Sharing out the kinetic energy in LiHeH⁵⁺ as a bent triatomic

Nuclei 1–3, of charges 3, 2, 1, are fixed in the xy plane with R₁₂ = 0.8, R₂₃ = 0.8 and an angle of 150° at 2, which the x axis bisects. An electron in ℝ³, at distances r₁, r₂, r₃ from them, has H = −½Δ − 3/r₁ − 2/r₂ − 1/r₃ in atomic units. How well do fragments of fewer than 3 nuclei bound its ground energy E from below?

Bounds are rounded outwards (lower ones down, upper ones up). Gaps, and the percentages of them closed, come from the printed bounds.

The point group is Cs, and no two sites are equivalent. The distances are
site | to 1 | to 2 | to 3
1 | 0 | 0.8 | 1.55
2 | 0.8 | 0 | 0.8
3 | 1.55 | 0.8 | 0

If H is an average of Hamiltonians with charges on fewer sites, E is at least the average of their ground energies, since H's ground state is a trial state for each of these fragments. Single atoms do best with charge 6 each and the weights 1/2, 1/3 and 1/6, which gives E ≥ −18. For more sites, a search with linear programs picks weights, and charges in steps of 0.5. Pairs are certified in spheroidal coordinates.

With nearest-neighbour pairs:
−½Δ − 4/r₁ − 2/r₂ (sites 0.8 apart) ≥ −10.599, weight 3/4
−½Δ − 2/r₂ − 4/r₃ (sites 0.8 apart) ≥ −10.599, weight 1/4
The charges add up: (3/4)(4) = 3 on {1}; (3/4)(2) + (1/4)(2) = 2 on {2}; (1/4)(4) = 1 on {3}. So E ≥ −(3/4)(10.599) − (1/4)(10.599) ≥ −10.599.

With all pairs:
−½Δ − 3/r₁ − 3/r₂ (sites 0.8 apart) ≥ −9.119, weight 2/3
−½Δ − 3/r₁ − 3/r₃ (sites 1.55 apart) ≥ −6.721, weight 1/3
The charges add up: (2/3)(3) + (1/3)(3) = 3 on {1}; (2/3)(3) = 2 on {2}; (1/3)(3) = 1 on {3}. So E ≥ −(2/3)(9.119) − (1/3)(6.721) ≥ −8.320.

All 3 nuclei together, with 12 Sturmian shells each, give −7.997 ≤ E ≤ −7.969 in 2.0 s. Gaps are measured from −7.969.
fragments | site sets tried | lower | gap/(−E) | previous gap closed | added time
atoms | 3 | −18 | 126% | – | –
nearest-neighbour pairs | 2 | −10.599 | 33% | 74% | 0.3 s
all pairs | 3 | −8.320 | 4.4% | 87% | 0.2 s

By weight, the chosen pairs are 1.05 apart, against 1.05 over all 3 pairs. Searching again without one pair takes −8.320 to −13.149 for {1,2} and −10.599 for {1,3}. The pair bound lets each fragment choose its own state, with these uncertified moments:
state | ⟨−½Δ⟩ | ⟨1/r⟩ at 1 | ⟨1/r⟩ at 2 | ⟨1/r⟩ at 3
{1,2}, charges 3, 3 | 4.81 | 2.32 | 2.32 | –
{1,3}, charges 3, 3 | 3.94 | 1.78 | – | 1.78
all 3 | 4.4 | 2.71 | 1.71 | 0.794

The nuclei repel by at least 11.94, so the −10.599 from nearest-neighbour pairs, unlike the atoms' bound, puts this geometry above −4.5, the energy of Li²⁺ and 2 distant bare nuclei.